Choosing N-representability conditions beyond P, Q and G: the valence electrons of GeCl at 1.90 Å

GeCl, with its nuclei 1.90 Å apart along z. We keep 11 electrons in 8 atom-centred combinations of ROHF/def2-SVP orbitals of the doublet, and freeze the other 38. They are 1 = sp(Cl), 2 = sp(Ge→Cl), 3 = sp(Cl→Ge), 4 = s(Ge), 5 = px(Cl), 6 = py(Cl), 7 = px(Ge), 8 = py(Ge).

H = Σ h_pq E_pq + ½ Σ (pq|rs)(E_pq E_rs − δ_qr E_ps), where E_pq = a_p†a_q + b_p†b_q, and a and b annihilate up and down electrons. Our bounds are for this finite model, defined by these rounded integrals, with h_pq = h_qp, (pq|rs) = (qp|rs) = (rs|pq) and all others zero. Repulsion integrals under 6 were replaced by their mean field. All energies are in millihartree.
h11 = −4651, h22 = −3327, h33 = −4974, h44 = −3056, h55 = −4389, h66 = −4399, h77 = −2856, h88 = −2909, h12 = −71, h13 = −319, h14 = 51, h23 = −553, h24 = −444, h34 = 54, h57 = −150, h68 = −107
(11|11) = 637, (11|22) = 253, (11|33) = 463, (11|44) = 188, (11|55) = 507, (11|66) = 504, (11|77) = 203, (11|88) = 206, (22|22) = 401, (22|33) = 368, (22|44) = 354, (22|55) = 290, (22|66) = 292, (22|77) = 330, (22|88) = 341, (33|33) = 713, (33|44) = 257, (33|55) = 520, (33|66) = 524, (33|77) = 271, (33|88) = 278, (44|44) = 423, (44|55) = 214, (44|66) = 215, (44|77) = 353, (44|88) = 363, (55|55) = 534, (55|66) = 475, (55|77) = 234, (55|88) = 232, (66|66) = 536, (66|77) = 229, (66|88) = 240, (77|77) = 351, (77|88) = 318, (88|88) = 370
(12|12) = 13, (13|13) = 22, (15|15) = 84, (16|16) = 82, (23|23) = 19, (24|24) = 52, (25|25) = 8, (26|26) = 8, (27|27) = 28, (28|28) = 31, (35|35) = 61, (36|36) = 64, (47|47) = 74, (48|48) = 77, (56|56) = 30, (78|78) = 21
(11|12) = 40, (11|13) = −11, (11|14) = 6, (11|24) = 39, (11|34) = −23, (11|68) = −6, (22|12) = −33, (22|13) = 11, (22|14) = −12, (22|23) = 36, (22|24) = 37, (22|57) = 13, (22|68) = 9, (33|12) = −12, (33|13) = 43, (33|14) = −12, (33|23) = 53, (33|24) = 61, (33|34) = −26, (33|57) = 20, (33|68) = 12, (44|12) = −29, (44|13) = 10, (44|14) = −6, (44|24) = −20, (44|34) = 12, (55|12) = 13, (55|13) = 30, (55|23) = 23, (55|24) = 46, (55|34) = −22, (55|57) = 7, (66|12) = 12, (66|13) = 31, (66|23) = 24, (66|24) = 46, (66|34) = −22, (66|57) = 7, (77|12) = −25, (77|13) = 10, (77|14) = −8, (77|23) = 13, (77|24) = 16, (88|12) = −26, (88|13) = 10, (88|14) = −9, (88|23) = 14, (88|24) = 19
(12|13) = −8, (12|23) = −8, (14|24) = −7, (15|17) = −9, (15|25) = 11, (15|27) = 7, (15|35) = 40, (15|47) = 7, (16|18) = −8, (16|26) = 11, (16|28) = 8, (16|36) = 42, (16|48) = 7, (23|24) = 19, (23|57) = 6, (23|68) = 6, (24|34) = −10, (24|57) = 8, (24|68) = 8, (25|27) = 9, (25|35) = 10, (25|47) = 12, (26|28) = 10, (26|36) = 10, (26|48) = 12, (27|35) = 14, (27|47) = 19, (28|36) = 15, (28|48) = 22, (35|37) = 7, (35|47) = 11, (36|48) = 11

How cheaply can we bound the energy E of the lowest doublet to within 0.15? The variational 2-RDM (two-electron reduced density matrix) lower bound, or bootstrap, is a semidefinite program. Its unknowns are the one- and two-body moments (expectation values), and it minimizes ⟨H⟩ under conditions that the true state meets. The moments that it finds, the minimizer, need not be those of any state. They can be taken real, and averaged over spin rotations and the changes of orbitals' signs that leave H unchanged. For an open shell, averaging over rotations makes the program smaller but the bound weaker. We start with the sum rules ⟨N⟩ = 11, ⟨E_pq N⟩ = 11⟨E_pq⟩ and ⟨S²⟩ = ¾, and with ⟨O†O⟩ ≥ 0 for every O that removes two electrons (the P condition), adds two (Q) or moves one (G). At each step we try further conditions, going on to larger ones, up to a limit, if none gains much. We shortlist them by their results, and from that list keep the cheapest that meets the target, or else the cheapest that gains at least nine tenths as much as the best.

For orbital 1, say, α1 = a1†a1, β1 = b1†b1, α1′ = 1 − α1, n1 = E11, m1 = 2 − n1, q1 = n1 − 1, S1 is its spin, and z1 and s1 project on zero and single occupation. A configuration lists the number of electrons in each orbital. The upper bound comes from a trial state, here the lowest doublet eigenvector, at −26291.102. Its main configurations, with their weights rounded down, are 20222210 35.3%, 21122210 32.8%, 20222111 10.3%, 21122111 6.0%, 22022210 4.9%, 20221220 4.2%. Numbers are computed in floating point unless they are called proved. Proved bounds are rounded outwards. Unproved energies and gains can be off by 1 in their last digit, as we round them so that they add up. Working uses the printed numbers, an expectation value given without working uses the unrounded moments, and a 0 may be a small number rounded.

Step 1. P, Q and G give −26295.773, which leaves a gap of 4.671. We show a few of the moments, rounded, in units of 10⁻⁴. We mostly pick ones that differ a lot from the trial state's, or that a test below depends on.
moment | meaning | trial state | minimizer
q7 | excess electrons in px(Ge) | 792 | 332
z4 | s(Ge) empty | 146 | 190
q2m4 | excess electrons in sp(Ge→Cl) times holes in s(Ge) | −60 | 18
q3m4 | excess electrons in sp(Cl→Ge) times holes in s(Ge) | 157 | 232
S3·S7 | spin correlation of sp(Cl→Ge) and px(Ge) | −59 | −280
S4·S7 | spin correlation of s(Ge) and px(Ge) | −6 | 43
E75 | an electron from px(Cl) to px(Ge) | 2645 | 2771
Against the trial state, the minimizer changes the terms of H that move no electrons by −0.68. Among the others, it saves most on moving an electron from px(Cl) to px(Ge) (−2.34), then an electron from s(Ge) to sp(Ge→Cl) (−1.81), then a pair from s(Ge) to sp(Ge→Cl) (−0.90).

Erdahl's T1 condition is ⟨O†O + OO†⟩ ≥ 0 for any sum O of products of three annihilators. The three-body terms cancel. T2 is like T1, but for products of a creator followed by two annihilators. The negative eigenvalues of the whole T1 matrix, over spin orbitals, add up to −810 in those units, with most weight on products of the orbitals 478 (17%), 234 (16%), 248 (10%) and 688 (6%). Those of T2 add up to −4083, led by 4†47 (5%), 8†24 (4%), 4†68 (4%) and 4†24 (3%).

To find the numbered tests, we scan thousands of simple inequalities at the minimizer, and pick a few that it breaks, favouring short ones with a large estimated gain. For contrast, we sometimes add one that it meets.

(1) This tests the amplitude for moving an electron from s(Ge) to sp(Ge→Cl) with the T2 operators u = b4†a4b7, v = a2†a4a7 and w = b4†b2a7, writing (u,v) for ⟨u†v + vu†⟩.
(u,u) = ⟨α4β4′β7 + α4′β4β7′⟩ = ⟨α4′ − α4′β4′ − α4′β7 + β4′β7⟩ = 196 − 190 − 121 + 93 = −22, which is already impossible
(v,v) = ⟨α2′α4α7 + α2α4′α7′⟩ = ⟨α7 + α2α4′ − α2α7 − α4′α7⟩ = 5166 + 101 − 1490 − 93 = 3684
(w,w) = ⟨β2β4′α7 + β2′β4α7′⟩ = ⟨1 − β2 − β4′ − α7 + β2β4′ + β2α7 + β4′α7⟩ = 10000 − 2756 − 196 − 5166 + 101 + 1332 + 121 = 3436
(u,v) = ⟨a2†b7†b4a7⟩ = −218
(u,w) = ⟨−a7†b2†b7a4⟩ = 218
(v,w) = ⟨a2†b2†b4a4⟩ = −385
For O = 16u + v − w, (O,O) = 256(−22) + 3684 + 3436 + 32(−218) − 32(218) − 2(−385) = −11694, which is impossible. The trial state gives 6148. Mixing in 11694/17842 ≈ 66% of the trial state would repair it, so alone it can close at most that much of the gap.

(2) This tests a diagonal element of T1 on sp(Ge→Cl), sp(Cl→Ge) and s(Ge), with u = a2a3a4.
(u,u) = ⟨α2α3α4 + α2′α3′α4′⟩ = ⟨α4′ + α2α3 − α2α4′ − α3α4′⟩ = 196 + 48 − 101 − 159 = −16, which is impossible. The trial state gives 12.8.

(3) X = β4′ + β7 − α4′ takes integer values, so X(X − 1) ≥ 0.
⟨½X(X − 1)⟩ = ⟨α4′ − α4′β4′ − α4′β7 + β4′β7⟩ = 196 − 190 − 121 + 93 = −22, which is impossible. The trial state gives 18.8.

Braces limit O to some orbitals. Three sets in braces give the orbitals for each of O's three factors. Doublet or quartet limits O to that spin. We can ask that a few orbitals have a positive reduced density matrix, with only the electron numbers and spins that the other orbitals can complete. Its higher moments are new unknowns, shared with any other condition on those orbitals.
A condition's cost is its number of Lagrange multipliers: one for an equation or inequality, and r(r + 1)/2 for each spin block with r rows, which makes 6304 for P, Q and G. Its least eigenvalue is that of its matrix at the current minimizer, in the moments' units, with a row for each distinct product of operators. Its gain is the rise in the bound when we add it and solve again. A density matrix has a row for each allowed state. Higher moments are chosen to make the least eigenvalue as large as possible, even where kept conditions share them.
To search for good orbitals for a type of condition, we estimate the gains of many choices, solve with up to three of the most promising, and list the best. Other candidates may just take the orbitals of a numbered test. In all we solve with 16 conditions, and list 11.
condition | cost | least eigenvalue | gain
(1) alone | 1 | – | 0.421
density matrix of {4,7} | 15 | −20 | 0.119
(3) for every choice of orbitals | 56 | – | 0.086
(2) for every choice of orbitals | 56 | – | 0.102
density matrix of {2,4,7} | 104 | −9.1 | 0.718
density matrix of {2,3,4} | 104 | −2.0 | 0.810
T1 on {2,3,4,8} | 220 | −42 | 0.643
T2 on {2,4}†{2,4}{3,4,7} | 308 | −100 | 0.696
quartet T1 on {1,2,3,4,5,6,8} | 630 | −24 | 0.197
T1 on {1,2,4}{2,3,8}{1,3,4,8} | 721 | −48 | 0.774
doublet T2 on {2,3,4}†{2,3,4}{2,3,4,7} | 1035 | −106 | 0.840
We keep the density matrix of {2,3,4}, and the gap falls to 3.861.

Step 2.
moment | meaning | trial state | minimizer
z4 | s(Ge) empty | 146 | 176
S4·S7 | spin correlation of s(Ge) and px(Ge) | −6 | 42
S6·S7 | spin correlation of py(Cl) and px(Ge) | −97 | −325
S7·S8 | spin correlation of px(Ge) and py(Ge) | 90 | 305
E75 | an electron from px(Cl) to px(Ge) | 2645 | 2744

The negative eigenvalues of T1 add up to −615, led by 478 (18%), 248 (10%), 688 (9%) and 234 (7%). Those of T2 add up to −3231, led by 4†47 (6%), 4†68 (4%), 8†24 (3%) and 4†24 (3%).

(4) W = S4·S8 − 2 S4·S7 vanishes unless s(Ge) has an unpaired electron. If only orbital 8 has one too, W ≥ −¾, and if only 7 has, W ≥ −½. If both have, W is −¼ in the quartet and ¼ ± ½√7 in the doublets. So, rounding down, W ≥ −(9/8) s4.
⟨(9/8) s4 + S4·S8 − 2 S4·S7⟩ = (9/8)(18) + (−15) − 2(42) ≈ −79, which is impossible. The trial state gives 40. So alone it can close at most 79/119 ≈ 66% of the gap.

(5) Let T = S1 + S4 + S8, the spin of sp(Cl), s(Ge) and py(Ge), and X = s8 − s1 − s4. If just 8 is singly occupied, X = 1 and a spin is left over, so T² ≥ ¾. Otherwise X ≤ 0. So T² ≥ ¾X.
⟨T² − ¾X⟩ = ⟨(3/2) s1 + (3/2) s4 + 2 S1·S4 + 2 S1·S8 + 2 S4·S8⟩ = (3/2)(15) + (3/2)(18) + 2(−1) + 2(0) + 2(−15) = 17.5, so it holds. The trial state gives 45.

(6) This tests the amplitude for moving an electron from s(Ge) to sp(Cl→Ge) with the T2 operators u = b4†a4b7, v = a3†a4a7 and w = b4†b3a7.
(u,u) = ⟨α4β4′β7 + α4′β4β7′⟩ = ⟨α4′ − α4′β4′ − α4′β7 + β4′β7⟩ = 185 − 176 − 117 + 89 = −19, which is already impossible
(v,v) = ⟨α3′α4α7 + α3α4′α7′⟩ = ⟨α7 + α3α4′ − α3α7 − α4′α7⟩ = 5228 + 139 − 3771 − 89 = 1507
(w,w) = ⟨β3β4′α7 + β3′β4α7′⟩ = ⟨1 − β3 − β4′ − α7 + β3β4′ + β3α7 + β4′α7⟩ = 10000 − 7293 − 185 − 5228 + 139 + 3888 + 117 = 1438
(u,v) = ⟨a3†b7†b4a7⟩ = 137
(u,w) = ⟨−a7†b3†b7a4⟩ = −137
(v,w) = ⟨a3†b3†b4a4⟩ = −109
For O = 13u − v + w, (O,O) = 169(−19) + 1507 + 1438 − 26(137) + 26(−137) − 2(−109) = −7172, which is impossible. The trial state gives 2956.

T2′ extends T2 by letting each of its two squares add its own single annihilators, on any of the same orbitals, to O.
We solve with 20 conditions, and list 12.
condition | cost | least eigenvalue | gain
(4) alone | 1 | – | 0.112
T1 on {2,3,4,8} | 220 | −15 | 0.116
T1 on {2,3}{4,6}{1,2,8} | 308 | −9.5 | 0.134
(6) for every choice of orbitals | 336 | – | 0.306
T2 on {3,4,7} | 423 | −93 | 0.386
doublet T2 on {2,4,6,8}†{7}{2,4,6,8} | 528 | −90 | 0.452
T2′ on {2,4,7} | 606 | −92 | 0.470
quartet T1 on {1,2,3,4,6,7,8} | 630 | −11 | 0.141
density matrix of {2,4,7,8} | 847 | −2.4 | 1.018
doublet T2 on {2,3,4}†{2,3,4}{2,3,4,7} | 1035 | −93 | 0.560
T1 on {1,2,3,4,7,8} | 2695 | −28 | 0.515
quartet T2 on {3,4,6,7,8}†{2,4,6,7,8}{3,4,6,7,8} | 2850 | −27 | 0.611
We keep the density matrix of {2,4,7,8}, and the gap falls to 2.843.

Step 3.
moment | meaning | trial state | minimizer
q2m4 | excess electrons in sp(Ge→Cl) times holes in s(Ge) | −60 | −13
S2·S3 | spin correlation of sp(Ge→Cl) and sp(Cl→Ge) | −3168 | −3202
S6·S7 | spin correlation of py(Cl) and px(Ge) | −97 | −334
S7·S8 | spin correlation of px(Ge) and py(Ge) | 90 | 361
E75 | an electron from px(Cl) to px(Ge) | 2645 | 2736

The negative eigenvalues of T1 add up to −591, led by 478 (20%), 688 (10%), 234 (6%) and 477 (5%). Those of T2 add up to −2434, led by 2†77 (3%), 8†23 (3%), 2†78 (3%) and 7†26 (3%).

(7) X = α2 + α3 − α1′ − α4′ takes integer values, so X(X − 1) ≥ 0.
⟨½X(X − 1)⟩ = ⟨α1′ + α4′ − α1′α2 − α1′α3 + α1′α4′ + α2α3 − α2α4′ − α3α4′⟩ = 10 + 176 − 10 − 10 + 1 + 40 − 85 − 131 = −9, which is impossible. The trial state gives 7.4. So alone it can close at most 9/16.4 ≈ 55% of the gap.

We solve with 20 conditions, and list 12.
condition | cost | least eigenvalue | gain
(7) alone | 1 | – | 0.119
T2′ on {6,7,8} | 606 | −1.4 | 0.001
density matrix of {2,3,4,7} | 847 | −0.45 | 0.656
T1 on {3,4,6,7,8} | 875 | −50 | 0.116
T2 on {3,4,6,8}†{2,3,4}{2,3,8} | 1896 | −11 | 0.153
quartet T2 on {3,4,6,7,8}†{2,4,6,7,8}{3,4,6,7,8} | 2850 | −13 | 0.241
T2′ on {2,3,4,7} | 2928 | −13 | 0.146
T1 on {1,2,3,4,6,7,8} | 6958 | −53 | 0.449
T2′ on {2,3,4,6,8}†{2,3,8}{2,3,4,6,8} | 7705 | −26 | 0.456
T2 on {2,3,4,6,8}†{2,3,4,8}{2,4,6,8} | 7945 | −32 | 0.410
all of T1 | 15792 | −68 | 0.724
T2 on {2,3,4,6,8}†{3,4,6,7,8}{2,3,4,6,7,8} | 18250 | −38 | 0.503
We keep the density matrix of {2,3,4,7}, and the gap falls to 2.187.

Step 4.
moment | meaning | trial state | minimizer
m6n8 | holes in py(Cl) times electrons in py(Ge) | 1941 | 2051
S6·S7 | spin correlation of py(Cl) and px(Ge) | −97 | −323
S7·S8 | spin correlation of px(Ge) and py(Ge) | 90 | 342
E75 | an electron from px(Cl) to px(Ge) | 2645 | 2734
E86n8 | an electron from py(Cl) to py(Ge), times electrons in py(Ge) | 357 | 411
Against the trial state, the minimizer changes the terms of H that move no electrons by −0.08. Among the others, it saves most on moving an electron from px(Cl) to px(Ge) (−1.69), then two electrons from s(Ge) and px(Cl) to sp(Ge→Cl) and px(Ge) (−0.62).

The negative eigenvalues of T1 add up to −416, led by 478 (28%), 688 (14%), 678 (7%) and 377 (4%). Those of T2 add up to −1757, led by 4†68 (3%), 8†23 (3%), 8†24 (3%) and 2†78 (3%).

(8) This tests the amplitude for moving a pair from s(Ge) to py(Ge) with the T1 operators u = a6a8b8, v = a6b6a8 and w = a4b4a6.
(u,u) = ⟨α6α8β8 + α6′α8′β8′⟩ = ⟨α6′ − α6′α8 − α6′β8 + α8β8⟩ = 958 − 957 − 68 + 173 = 106
(v,v) = ⟨α6β6α8 + α6′β6′α8′⟩ = ⟨α8 + α6′β6′ − α6′α8 − β6′α8⟩ = 1257 + 34 − 957 − 68 = 266
(w,w) = ⟨α4β4α6 + α4′β4′α6′⟩ = ⟨1 − α4′ − β4′ − α6′ + α4′β4′ + α4′α6′ + β4′α6′⟩ = 10000 − 170 − 170 − 958 + 152 + 10 + 16 = 8880
(u,v) = ⟨b8†b6α6′ − b8†b6α8⟩ = 166 − 205 = −39
(u,w) = ⟨a8†b8†b4a4⟩ = −982
(v,w) = ⟨−a8†b6†b4a4⟩ = −331
For O = 8u + 2v + w, (O,O) = 64(106) + 4(266) + 8880 + 32(−39) + 16(−982) + 4(−331) = −1556, which is impossible. The trial state gives 416.

We solve with 9 conditions, and list 8.
condition | cost | least eigenvalue | gain
T1 on {4,6,8} | 37 | −24 | 0.041
density matrix of {4,6,8} | 104 | −2.0 | 0.127
quartet T1 | 1596 | −1.9 | 0.008
doublet T2 on {2,3,4,8}†{3,4,6,8}{2,3,4,6,8} | 4656 | −32 | 0.238
T2 on {1,2,3,4,6,8}†{3,4,6,8}{2,3,4,6,8} | 12270 | −36 | 0.354
all of T1 | 15792 | −67 | 0.535
quartet T2 | 25200 | −17 | 0.662
T2 on {1,2,3,4,5,6,7,8}†{3,4,6,7,8}{2,3,4,6,7,8} | 46600 | −40 | 0.624
We keep quartet T2, and the gap falls to 1.525.

Step 5.
moment | meaning | trial state | minimizer
n8 | electrons in py(Ge) | 2133 | 2568
q7 | excess electrons in px(Ge) | 792 | 442
S6·S7 | spin correlation of py(Cl) and px(Ge) | −97 | −243
E75 | an electron from px(Cl) to px(Ge) | 2645 | 2784
E74² | a pair from s(Ge) to px(Ge) | 8 | −69

The negative eigenvalues of T1 add up to −161, led by 688 (21%), 577 (11%), 377 (9%) and 477 (7%). Those of T2 add up to −391, led by 2†88 (6%), 2†77 (6%), 8†24 (5%) and 3†68 (4%).

We solve with 5 conditions, and list 4.
condition | cost | least eigenvalue | gain
doublet T2 on {1,2,3,4,6}†{2,4,6,8}{2,3,4,6,8} | 7260 | −20 | 0.068
quartet T2 on {1,2,3,4,5,6,7} | 10878 | 0.03 | 0.000
all of T1 | 15792 | −20 | 0.175
T2 on {1,2,3,4,5,6,7,8}†{3,4,6,7,8}{2,3,4,6,7,8} | 46600 | −24 | 0.236
We keep T2 on {1,2,3,4,5,6,7,8}†{3,4,6,7,8}{2,3,4,6,7,8}, and the gap falls to 1.289.

In one more step we solve with 3 conditions, but the one that we would keep narrows the gap by only 10%. We stop without it.

These five additions cost 73598, and fall short of the target. Leaving out each addition in turn would lose 0.000, 0.134, 0.152, 0.274 and 0.236. For comparison, P, Q and G would leave 2.727 with all of T1 at a cost of 15792, or 0.214 with all of T2′ at a cost of 164856.

For the member of the multiplet with Sz = S, which S₊ annihilates, instead of the average over rotations, P, Q and G alone would cost 18200 and leave an energy gap of 2.065.

For the conditions that we kept, the Lagrange multipliers write H as a constant plus terms with nonnegative expectation values (a sum-of-squares certificate, too long to print). Rounding them and the trial state, checking in exact arithmetic and rounding the result outwards proves −26292.392 ≤ E ≤ −26291.102.
Evaluating the certificate in the trial state shows where the remaining gap is, rounded so as to add up: 0.050 in P, 0.163 in Q, 0.167 in G, 0.007 in the density matrix of {2,3,4}, 0.054 in the density matrix of {2,4,7,8}, 0.111 in the density matrix of {2,3,4,7}, 0.378 in quartet T2 and 0.359 in T2 on {1,2,3,4,5,6,7,8}†{3,4,6,7,8}{2,3,4,6,7,8}.